Temple's inequality for a Hulthén potential with exponential terms

A particle in three dimensions has H = −∇² + V with V = −10/(e^r − 1) + 10e^(−r) (ħ²/2m = 1). E₀ is its lowest energy. Enclose E₀ from the mean and variance of H in simple states, with a proved bound on the next level.

Bounds are rounded outwards (lower ones down, upper ones up), and energy variances are rounded up. Gaps and percentages come from the rounded numbers as printed.

The ground state has no node, so work among s states. On u = rψ, with u(0) = 0, H acts as −u″ + Vu. Put z = 1 − e^(−r) ∈ (0, 1), so that z′ = 1 − z and V = −10/z + 20 − 10z.

Let E₁ be the bottom of the rest of the spectrum in this sector. The Hulthén potential V₀ = −10/z has levels eₙ = −(10 + (n + 1)²)²/(2n + 2)² while (n + 1)² < 10, and a continuum from −10. Since
  V − V₀ − 10 = 10 − 10z = 10(1 − z) ≥ 0
min–max gives E₁ ≥ −49/4 + 10 = −9/4.

If E₁ ≥ ρ, then (H − E₀)(H − ρ) ≥ 0, so a state of mean energy η < ρ and variance σ² gives Temple's bounds η − σ²/(ρ − η) ≤ E₀ ≤ η. Take ρ = −9/4.

For u = (1 − z/2)φ with φ = z e^(−4r), (H + 13)u = (2 − 17z/2 + 5z²)φ. Averaging over the normalized φ², ⟨zⁿ⁺¹⟩/⟨zⁿ⟩ = (n + 3)/(n + 11), so ⟨z⟩ = 3/11, ⟨z²⟩ = 1/11, ⟨z³⟩ = 5/143 and ⟨z⁴⟩ = 15/1001. Then
  ‖u‖² = ⟨1 − z + z²/4⟩ = 1 − 3/11 + 1/44 = 3/4
  (u, (H + 13)u) = ⟨2 − 19z/2 + 37z²/4 − 5z³/2⟩ = 2 − 57/22 + 37/44 − 25/286 = 93/572
  ‖(H + 13)u‖² = ⟨4 − 34z + 369z²/4 − 85z³ + 25z⁴⟩ = 4 − 102/11 + 369/44 − 425/143 + 375/1001 = 159/308
so η = −13 + (93/572)/(3/4) = −1828/143 and σ² = (159/308)/(3/4) − (31/143)² < 0.642. Thus E₀ ≥ −1828/143 − 0.642/(−9/4 + 1828/143) > −12.845.

So −12.845 ≤ E₀ ≤ −12.783, a gap of 0.48% of the binding energy. Numerically (uncertified) E₀ ≈ −12.8089. On the same scale the lower bound misses it by 0.28%, and the upper by 0.20%. By Eckart's inequality this state has a squared overlap of at least (ρ − η)/(ρ − E₀) ≥ (6025/572)/(−9/4 + 12.845) ≥ 0.9941 with the true one.